Coupled CH₃ tops in isobutyryl chloride

In isobutyryl chloride (SMILES CC(C)C(=O)Cl), with the dihedral O–C–C–H near 130°, top 1 is a CH₃ on C and top 2 a CH₃ on C, with top 2 nearer to the Cl atom. Let φᵢ be top i's angle from the potential's minimum, right-handed about the bond that points out to it. With pᵢ = −i∂/∂φᵢ, yᵢ = 1 − cos 3φᵢ and sᵢ = sin 3φᵢ, the model on the torus is, in cm⁻¹,

H = 5.39p₁² + 5.32p₂² − 0.04p₁p₂ + 559y₁ + 545y₂ + 67y₁y₂ − 82s₁s₂.

The potential was fitted to MP2/def2-TZVP energies of relaxed structures (rms error 10 cm⁻¹), and the kinetic terms come from the moments of inertia; the rounded numbers define H. Each pᵢ is conserved modulo 3. Let E(σ₁,σ₂) be the lowest level with pᵢ ≡ σᵢ, and bound E(0,0), E(1,0), E(0,1), E(1,1) and E(1,−1) well enough to order them. All claims are about this model, not about experiment.

Bounds, including derived ones and the separated tops' levels, are rounded outwards (lower ones down, upper ones up), unless marked ≈. The percentage comes from the printed numbers.

First separate the tops, using −0.04p₁p₂ ≥ −0.02(p₁² + p₂²), 67y₁y₂ ≥ 0 and −82s₁s₂ ≥ −41(s₁² + s₂²). Then H ≥ h₁ + h₂, with h₁ = 5.37p₁² + 559y₁ − 41s₁² and h₂ = 5.3p₂² + 545y₂ − 41s₂². Plane waves with a bounded tail give their two lowest levels from below: h₁ has 105.679 and 313.149 for σ = 0, and 105.679 and 313.148 for σ = ±1; h₂ has 103.462 and 306.617 for σ = 0, and 103.462 and 306.616 for σ = ±1. The sum of the two tops' lowest levels bounds a sector's lowest level. The smaller sum with one top excited, β, bounds its next level.

sector | separable bound | β
(0,0) | 209.141 | 412.296
(1,0) | 209.141 | 412.296
(0,1) | 209.141 | 412.295
(1,1) | 209.141 | 412.295
(1,−1) | 209.141 | 412.295

Against the upper bound E(0,0) ≤ 224.749484 found below, this is 15.6 too low (6.9% of E(0,0), in 400 ms), whereas the product state closest to the last Ritz vector below gives E(0,0) ≤ 225.20, 0.45 higher. Switching on one coupling at a time (uncertified), −0.04p₁p₂ moves the level by −0.00038 and leaves a slack of 0.41; 67y₁y₂ moves the level by 0.73 and leaves a slack of 0.73; −82s₁s₂ moves the level by −0.49 and leaves a slack of 14.

In waves with pᵢ = σᵢ + 3kᵢ, the diagonal is the kinetic energy plus 1171, and the elements for a step in (p₁, p₂) are −313 for ±(3, 0), −306 for ±(0, 3), 37.25 for ±(3, 3) and −3.75 for ±(3, −3). Keep |kᵢ| ≤ M. The Ritz vector's mean and variance, evaluated exactly, go into Temple's inequality with β. In the table it first beats the separable bound at M = 3, where it is 226.59 − 1979.0/(412.296 − 226.59) ≈ 215.9 for E(0,0). Differences between sectors are taken before the levels' bounds are rounded.

M | E(0,0) | E(1,0) − E(0,0) | E(0,1) − E(0,0) | E(1,1) − E(1,−1) | time
1 | [−1720, 376] | [−2372, 2100] | [−2367, 2100] | [−2731, 2737] | 9 ms
2 | [152, 247] | [−97, 96] | [−97, 96] | [−104, 104] | 20 ms
3 | [215, 227] | [−12, 12] | [−12, 12] | [−14, 14] | 30 ms
4 | [224.17, 224.83] | [−0.9, 0.7] | [−0.8, 0.7] | [−1.1, 1.1] | 50 ms
5 | [224.730, 224.752] | [−0.029, 0.022] | [−0.028, 0.022] | [−0.038, 0.038] | 80 ms
6 | [224.74915, 224.74951] | [−0.00054, 0.00038] | [−0.00052, 0.00038] | [−0.0008, 0.0008] | 100 ms
7 | [224.749479, 224.749484] | [0.35×10⁻⁵, 1.35×10⁻⁵] | [0.48×10⁻⁵, 1.45×10⁻⁵] | [−9×10⁻⁶, 9×10⁻⁶] | 200 ms
8 | [224.749483, 224.749484] | [9.729×10⁻⁶, 9.798×10⁻⁶] | [1.0697×10⁻⁵, 1.0763×10⁻⁵] | [−7×10⁻⁸, 7×10⁻⁸] | 200 ms
9 | [224.749483, 224.749484] | [9.7741×10⁻⁶, 9.7745×10⁻⁶] | [1.0738×10⁻⁵, 1.0740×10⁻⁵] | [−3.1×10⁻¹⁰, 3.1×10⁻¹⁰] | 300 ms
10 | [224.749483, 224.749484] | [9.7743×10⁻⁶, 9.7744×10⁻⁶] | [1.0739×10⁻⁵, 1.0740×10⁻⁵] | [−1.4×10⁻¹², 0.7×10⁻¹²] | 400 ms
11 | [224.749483, 224.749484] | [9.7743×10⁻⁶, 9.7744×10⁻⁶] | [1.0739×10⁻⁵, 1.0740×10⁻⁵] | [−3.401×10⁻¹³, −3.356×10⁻¹³] | 500 ms
12 | [224.749483, 224.749484] | [9.7743×10⁻⁶, 9.7744×10⁻⁶] | [1.0739×10⁻⁵, 1.0740×10⁻⁵] | [−3.3783×10⁻¹³, −3.3781×10⁻¹³] | 600 ms

The sign of E(1,0) − E(0,0) is fixed at M = 7, the sign of E(0,1) − E(0,0) is fixed at M = 7 and the sign of E(1,1) − E(1,−1) is fixed at M = 11. The last row's bounds also put E(0,1) − E(1,0) in [9.6470×10⁻⁷, 9.6471×10⁻⁷] and E(1,1) − E(0,1) in [9.7743×10⁻⁶, 9.7744×10⁻⁶], so the order in isobutyryl chloride is E(0,0) < E(1,0) < E(0,1) < E(1,1) < E(1,−1). The splitting E(1,0) − E(0,0) is 293.02 to 293.03 kHz. For independent tops the splittings would add; here the mean of E(1,±1) departs from that by an amount in [1.09×10⁻¹², 1.10×10⁻¹²]. Alone, and uncertified, −0.04p₁p₂ would make E(1,1) − E(1,−1) equal to −1.3×10⁻¹³, and −82s₁s₂ to 2.4×10⁻¹⁴.

Gaps and ratios use the printed bounds unless stated. Intermediate decimals and uncertified values are each rounded from full precision. The conclusions use the row M = 12.